Josephson array at offset charge 1/4 on the honeycomb lattice: moment bootstrap

On the infinite honeycomb lattice, each site has a phase θ and an integer charge n = −i∂/∂θ. A site has 3 neighbours. With ν = n − 1/4 and θ_ij = θ_i − θ_j,
H = ½ Σ ν_i² − (1/3) Σ_⟨ij⟩ cos θ_ij.
Bound the ground-state energy per site, e.

Bounds and proved ranges are rounded outwards (lower ends down, upper ends up). Gaps come from the rounded bounds.

A first lower bound is an uncertainty relation. Let C + iS = (1/3) Σ_j exp i(θ − θ_j) around a site, so that C² + S² ≤ 1. For A = ν − i(0.6)S, A†A ≥ 0 reads ν² ≥ 0.6C − 0.36S². A site's energy is at least ½ν² − ½C ≥ 0.18C² − 0.2C − 0.18, so e ≥ −53/225. Using instead ν² ≥ 1/16 and C ≤ 1 gives −15/32.

Trial states give the upper bounds −0.0708 from a mean-field product with ⟨n⟩ = 0.23 and |⟨exp iθ⟩| = 0.69; −0.0800 from a product of clusters of 4 sites.

The bootstrap works with the moments of a large periodic lattice's ground state, which stays a ground state when averaged over the space group, complex conjugation and the global phase. Let 1 be a neighbour of site 0, with a prime for another such neighbour, and average over the choices. Products are Weyl-ordered. Then
e = ½⟨ν²⟩ − ½⟨cos(θ₀ − θ₁)⟩.
Minimizing this under constraints that the ground state obeys gives a lower bound. For any operators O, the matrix ⟨O†O′⟩ is positive (positivity), and ⟨[H, O]⟩ = 0 (stationarity). As no O can lower the energy, the matrix G(O, O′) = ½⟨O†[H, O′] + O′†[H, O]⟩ is positive too (stability). For example,
⟨[H, ν₀ exp i(θ₀ − θ₁)]⟩ = −1/6 − (1/3)⟨cos(θ₁ − θ₁′)⟩ − ⟨ν₀ν₁ cos(θ₀ − θ₁)⟩ + ⟨ν₀² cos(θ₀ − θ₁)⟩ + (1/6)⟨cos(2θ₀ − 2θ₁)⟩ + (1/3)⟨cos(2θ₀ − θ₁ − θ₁′)⟩ = 0
G(exp(iθ), exp(iθ)) = 1/2 + ⟨ν⟩
G(exp(−iθ), exp(−iθ)) = 1/2 − ⟨ν⟩
G(exp i(θ₀ − θ₁), exp i(θ₀ − θ₁)) = 1

The first rung is positivity for the operators 1, ν₀, and ν_j and exp ±iθ_0j for the 3 neighbours j of site 0. Later rungs add stationarity and stability, which grow with the moments in use, and these groups of operators (not counting any that the first rung has):
phases (19 operators): exp iθ within three steps
far (51 operators): ν and exp iθ_ij on bonds with an end within two steps
two-step (18 operators): exp iθ_ik for two-step paths ijk that contain site 0
doubles (36 operators): exp 2iθ_ij on bonds with an end within one step, and exp ±i(θ_ji + θ_jk) for paths ijk that contain site 0
kicks (112 operators): exp iθ_i times 1, ν_i, ν_j or exp iθ_ij, and adjoints, on the same bonds
currents (36 operators): ν_i exp ±iθ_ij there
integers: ⟨O†N(N − 1)O′⟩ is positive for phase factors O, as N = n₀ or n₀ + n_j is a whole number
Each dual certificate is checked in interval arithmetic. Its residual is controlled by a priori bounds from ⟨ν²⟩ ≤ 1.1, which holds because e is at most the energy of n = 0.

Each row keeps the earlier constraints. Where there was a choice, the first column shows the gap that each candidate would leave, and the best was taken. Gaps to −0.0800 are relative to the best trial state's gain over the state n = 0, which is 1/32 + 0.0800 ≈ 0.1113.
gap if added | added | moments | largest matrix | e ≥ | gap | seconds (other candidates excluded)
– | first rung | 10 | 11 | −0.1950 | 103% | 0.01
phases 103%, far 90%, two-step 84%, doubles 69%, kicks 49%, currents 54%, integers 103%, stationarity 103%, stability 103% | kicks | 134 | 56 | −0.1350 | 49% | 0.1
phases 49%, far 49%, two-step 49%, doubles 49%, currents 49%, integers 43%, stationarity 49%, stability 49% | integers | 187 | 56 | −0.1279 | 43% | 0.2
phases 43%, far 43%, two-step 43%, doubles 43%, currents 38%, stationarity 42%, stability 43% | currents | 230 | 56 | −0.1228 | 38% | 0.2
phases 38%, far 38%, two-step 35%, doubles 36%, stationarity 37%, stability 38% | two-step | 396 | 65 | −0.1195 | 35% | 0.4
phases 35%, far 34%, doubles 33%, stationarity 33%, stability 35% | doubles | 515 | 101 | −0.1167 | 33% | 0.6
phases 33%, far 31%, stationarity 32%, stability 33% | far | 882 | 152 | −0.1149 | 31% | 2
phases 31%, stationarity 29%, stability 31% | stationarity | 882 | 152 | −0.1127 | 29% | 3
phases 29%, stability 29% | phases | 906 | 152 | −0.1127 | 29% | 3
– | stability | 1244 | 152 | −0.1127 | 29% | 4
The last rung has 50 stationarity equations. Its gap is 38% without currents, 36% without integers, 32% without two-step, 32% without far, 31% without doubles, 31% without stationarity, 30% without kicks and still 29% without phases or without stability.

Some optimal moments of the first and last rungs follow. They are uncertified, and quantities at an optimum use their unrounded values. Extremizing a moment on the last rung, with the energy held below the best trial state's, proves a range for it. A dash marks a first-rung moment that isn't in e.
moment | first rung | last rung | proved range
⟨ν⟩ | – | −0.05 | −0.21 to 0.18
⟨ν²⟩ | 0.19 | 0.30 | 0.19 to 0.44
⟨cos(θ₀ − θ₁)⟩ | 0.58 | 0.52 | 0.35 to 0.60
⟨ν₀ν₁⟩ | – | −0.07 | −0.17 to 0.03
⟨cos(2θ₀ − 2θ₁)⟩ | – | 0.07 | −0.02 to 0.14
The mean charge ⟨n⟩ = ⟨ν⟩ + 1/4 is strictly between 0 and 1, which excludes a Mott insulator of integer filling. In all, −0.1127 ≤ e ≤ −0.0800. Fitted to the last rung's moments, the operator A ≈ ν₀ + 0.048 − 0.37i Σ_j sin θ_0j + 0.059i Σ_j sin 2θ_0j has ⟨A†A⟩ = 0.020 before rounding, against 0.30 for its first term alone, so its square is a nearly tight constraint.

With kicks, integers, currents, two-step and doubles added, at other Josephson couplings:
factor | e ≥ | trial state's e | ⟨ν⟩
1/4 | 0.02562 | 0.02613 | −0.252 to −0.236
1/2 | −0.003 | 0.012 | −0.28 to 0.05
2 | −0.420 | −0.369 | −0.32 to 0.32
4 | −1.143 | −1.084 | −0.35 to 0.35